Local energies of the spin-(1, ½) XY chain with a field along z

Each cell n ∈ ℤ has spins aₙ and bₙ of lengths 1 and ½ (ħ = 1), and

H = Σₙ [−aˣₙbˣₙ − bˣₙaˣₙ₊₁ − 0.25 (aʸₙbʸₙ + bʸₙaʸₙ₊₁ + aᶻₙ + bᶻₙ)].

Bound the ground-state energy per cell, e, by Barta's inequality with Jastrow functions.

Bounds are rounded outwards (lower ones down, upper ones and ⟨H⟩ up). Gaps come from the printed bounds.

No off-diagonal element in the z basis is positive. The ground state is then nonnegative, so for any ψ > 0, e is an average of the local energy Hψ/ψ per cell over configurations, and at least its minimum. For spins of length s and z component m, put ψ = φ Π √binomial(2s, s + m). A step from m to m ± 1 then contributes s ∓ m in place of a square root. A pattern lists the sites in the order a₁, b₁, a₂, … and repeats. In patterns, +, 0 and − are m = 1, 0 and −1.

For φ = 1 the local energy is −1.125 on +↑, −1.375 on +↓, −0.875 on 0↓, −0.375 on −↓ and −1.25 on +↑+↓, and a search of all patterns finds nothing lower than −1.375.

For φ = Πₙ u^(aᶻₙ) v^(bᶻₙ) w^((aᶻₙ)²), lowering aᶻₙ and lowering bᶻₙ multiplies φ by u⁻¹ v⁻¹ w^(−2aᶻₙ + 1); lowering aᶻₙ and raising bᶻₙ, by u⁻¹ v w^(−2aᶻₙ + 1); lowering bᶻₙ and lowering aᶻₙ₊₁, by u⁻¹ v⁻¹ w^(−2aᶻₙ₊₁ + 1); lowering bᶻₙ and raising aᶻₙ₊₁, by u v⁻¹ w^(2aᶻₙ₊₁ + 1) (with the values before the move).

pattern | local energy | at u = 4/3, v = 6/5, w = 11/10
+↑ | −0.375 − 0.75u⁻¹v⁻¹w⁻¹ | −0.8011
+↓ | −0.125 − 1.25u⁻¹vw⁻¹ | −1.1477
0↑ | −0.125 − 0.375u⁻¹v⁻¹w − 0.625uv⁻¹w | −1.1467
0↓ | 0.125 − 0.625u⁻¹vw − 0.375uvw | −1.15375
−↑ | 0.125 − 1.25uv⁻¹w⁻¹ | −1.1376
+↓0↓ | −0.625u⁻¹vw⁻¹ − 0.3125u⁻¹vw − 0.1875uvw | −1.1507
0↑0↓ | −0.1875(u⁻¹v⁻¹w + uvw) − 0.3125(u⁻¹vw + uv⁻¹w) | −1.1502

Each piece of the local energy depends on at most two consecutive spins, so a configuration is a path through overlapping words, and the lowest is a cycle. The table shows a few, including the lowest from a search of them all, the pattern 0↓, so e ≥ −1.15375.

For φ = Πₙ u^(aᶻₙ) v^(bᶻₙ) w^(2 (aᶻₙbᶻₙ + bᶻₙaᶻₙ₊₁)), lowering aᶻₙ and lowering bᶻₙ multiplies φ by u⁻¹ v⁻¹ w^(−2bᶻₙ₋₁ − 2aᶻₙ − 2aᶻₙ₊₁ + 1); lowering aᶻₙ and raising bᶻₙ, by u⁻¹ v w^(−2bᶻₙ₋₁ + 2aᶻₙ + 2aᶻₙ₊₁ − 1); lowering bᶻₙ and lowering aᶻₙ₊₁, by u⁻¹ v⁻¹ w^(−2aᶻₙ − 2aᶻₙ₊₁ − 2bᶻₙ₊₁ + 1); lowering bᶻₙ and raising aᶻₙ₊₁, by u v⁻¹ w^(−2aᶻₙ − 2aᶻₙ₊₁ + 2bᶻₙ₊₁ − 1).

pattern | local energy | at u = 13/10, v = 6/5, w = 19/20
+↑ | −0.375 − 0.75u⁻¹v⁻¹w⁻⁴ | −0.9653
+↓ | −0.125 − 1.25u⁻¹vw⁴ | −1.0648
0↑ | −0.125 − 0.375u⁻¹v⁻¹ − 0.625uv⁻¹ | −1.0425
0↓ | 0.125 − 0.625u⁻¹v − 0.375uv | −1.0369
+↑−↓ | −0.1875(u⁻¹v⁻¹w² + uvw²) − 0.3125(u⁻¹vw⁻² + uv⁻¹w⁻²) | −1.0672
+↑−↑+↓ | −0.125 − 0.25u⁻¹v⁻¹w² − (5/12)(u⁻¹vw² + uv⁻¹) | −1.06814
+↑0↓0↑+↓ | −0.125 − 0.28125u⁻¹v⁻¹ − 0.15625(u⁻¹vw⁻² + uv⁻¹w⁻⁴) − 0.3125u⁻¹vw² − 0.09375uvw² | −1.0652

With words of four spins, the search finds no cycle below the pattern +↑−↑+↓, so e ≥ −1.0682.

A matrix-product state of bond dimension 16 gives e ≤ −1.045061. Each row below optimizes one factor for every product of z components of its type. Distances count places in the order above. The factors printed above were simplified, so a row of the same type can do better. A gap is the distance to −1.045061 as a fraction of |e| ≈ 1.045061.

products | factors | e ≥ | gap | some lowest patterns | ⟨H⟩ in ψ | time
one site | 3 | −1.147 | 9.8% | +↓, 0↑, 0↓ | −1.031 | 0.02 s
pairs, distance ≤ 1 | 5 | −1.068 | 2.2% | +↓, 0↑0↓, +↑−↑+↓ | −1.04458 | 0.02 s
pairs, distance ≤ 2 | 7 | −1.059 | 1.3% | +↓, 0↑, 0↓ | −1.04457 | 0.04 s
pairs, distance ≤ 3 | 9 | −1.059 | 1.3% | +↓, 0↑, −↓ | −1.04465 | 0.04 s
pairs, distance ≤ 4 | 11 | −1.059 | 1.3% | 0↑, +↑0↓, +↓0↑ | −1.04456 | 0.3 s
degree ≤ 4, distance ≤ 1 | 7 | −1.065 | 1.9% | 0↑, 0↑0↓, +↑−↑+↓ | −1.04458 | 0.02 s
degree ≤ 4, distance ≤ 2 | 17 | −1.0497 | 0.44% | +↓, 0↑, 0↓ | −1.04503 | 0.1 s

So local energies and that state give −1.0497 ≤ e ≤ −1.045061. The lower bound comes from the optimized factors of the row “degree ≤ 4, distance ≤ 2”, by a separate certificate that is not printed. For comparison, locally translation-invariant density matrices on six spins give e ≥ −1.045127 (0.3 s), a gap of 0.000066, which is 70 times narrower than the 0.004639 of local energies. Altogether, with those density matrices, −1.045127 ≤ e ≤ −1.045061.